Is Seidl's plan optimal for three electrons with a softened Coulomb repulsion?

On a continuous line, the unit cells from x = 0 to 7 have constant densities ρ = A 0.2, B 0.35, C 0.7, D 0.55, E 0.2, F 0.3, G 0.7. Pairs at distance d repel with w = 1/√(d² + 4). V is the least mean repulsion of any plan, a joint distribution of the 3 positions with density ρ.

Bounds on V are rounded outwards (lower ones down, upper ones up), and percentages come from the printed numbers. Numbers after “at least” are rounded down, and those after “within” up, as is the constant κ.

With ∫xρ = 11.4 and ∫x²ρ = 54.900, the mean d² of a pair is at most (54.900 − 129.96/3) = 11.58, which would need a fixed centre of mass. As w is falling and convex in d², V ≥ 0.760.

The running totals of ρ are 0.2, 0.55, 1.25, 1.8, 2, 2.3, 3. Seidl's plan puts particles where they reach t, t + 1 and t + 2, for t uniform in (0, 1), moving linearly through
t | positions | repulsion, at the unrounded positions
0 | 0, 2.64, 5 | 0.811
0.2 | 1, 2.93, 5.67 | 0.852
0.25 | 1.14, 3, 5.83 | 0.851
0.3 | 1.29, 3.09, 6 | 0.850
0.55 | 2, 3.55, 6.36 | 0.894
0.8 | 2.36, 4, 6.71 | 0.892
1 | 2.64, 5, 7 | 0.886
Integrating over t gives V ≤ 0.8694879. The plan would be optimal if w were convex in d, but w is concave below d ≈ 1.41. The tangent at d = 2.55 stays under w down to 0, and using it on that stretch makes w convex and gives V ≥ 0.8625527. The two differ because neighbours come within 1.55.

A plan on cell centres becomes a continuous one, with the same distances, when all particles slide together across their cells. This one gives V ≤ 0.8829:
probability | cells | d | repulsion, rounded
0.2 | ADF | 3, 5, 2 | 0.27735 + 0.18570 + 0.35355 = 0.81660
0.35 | BDG | 2, 5, 3 | 0.35355 + 0.18570 + 0.27735 = 0.81660
0.1 | CCF | 0, 3, 3 | 0.50000 + 0.27735 + 0.27735 = 1.05470
0.15 | CCG | 0, 4, 4 | 0.50000 + 0.22361 + 0.22361 = 0.94722
0.2 | CEG | 2, 4, 2 | 0.35355 + 0.22361 + 0.35355 = 0.93071

For a lower bound, take any plan and round each coordinate up or down at random, independently and without bias, to a mesh of spacing h. That adds a variance of h²/6 on average, so if w″ ≤ κ the repulsion rises by at most κh²/6 for each pair, or κh²/2 in all. Here w″ peaks at d² = 6, and κ = 0.0253 suffices. Whatever the plan, each cell's weight goes equally to its ends, giving node occupations m. So for any potential u on the nodes, the rounded plan costs at least the mesh bound, Σmu + min(repulsion − Σu), minimized over all their configurations. For h = 1, with an optimal u rounded:
x = 0, 1, 2, 3, 4, 5, 6, 7: m = 0.1, 0.275, 0.525, 0.625, 0.375, 0.25, 0.5, 0.35; u = 0, 0.1141, 0.2457, 0.3522, 0.3348, 0.3348, 0.2206, 0.1065
Rounded down, Σmu is 0.73732 and the minimum is 0.12959, with particles at 0, 3 and 5.

Finer meshes, with upper bounds from sliding plans across cells of side h (the best of which stands for V in gap/V), give
h | nodes | mesh bound | κh²/2, rounded up | V ≥ | V ≤ | gap/V | time
1 | 8 | 0.8669 | 0.0127 | 0.8542 | 0.8829 | 3.3% | 0.01 s
1/2 | 15 | 0.8685 | 0.0032 | 0.8653 | 0.8713 | 0.69% | 0.01 s
1/4 | 29 | 0.86856 | 0.00080 | 0.86776 | 0.86915 | 0.16% | 0.02 s
1/8 | 57 | 0.86858 | 0.00020 | 0.86838 | 0.86877 | 0.045% | 0.06 s
1/16 | 113 | 0.868575 | 0.000050 | 0.868525 | 0.868635 | 0.013% | 0.2 s
1/32 | 225 | 0.8685820 | 0.0000124 | 0.8685696 | 0.8685930 | 0.0027% | 2 s

In the finest mesh plan, particles can coincide, and the centre of mass has variance 0.34, against 0.38 in Seidl's. A particle's mean distance to its nearest neighbour, by its cell, is (uncertified)
cell | A | B | C | D | E | F | G
Seidl's plan | 2.29 | 1.73 | 1.92 | 1.65 | 1.96 | 2.64 | 2.68
mesh plan | 2.40 | 1.87 | 1.62 | 1.83 | 2.03 | 2.52 | 2.73

The best of these bounds are 0.8685696 ≤ V ≤ 0.8685930, so Seidl's plan is too high by at least 0.10%. Changing the range in w = 1/√(d² + s), and taking the better of the mesh h = 1/16 and the bounds from Seidl's plan:
s | V ≥ | V ≤ | Seidl's plan | which is
0.25 | 1.1193 | 1.1194 | 1.1194 | optimal, as the tangent at d = 0.64 leaves w unchanged at all its distances
1 | 1.0475 | 1.0476 | 1.0476 | optimal, as the tangent at d = 1.28 leaves w unchanged at all its distances
9 | 0.71254 | 0.71259 | 0.71645 | too high by at least 0.54%
36 | 0.440725 | 0.440738 | 0.444310 | too high by at least 0.81%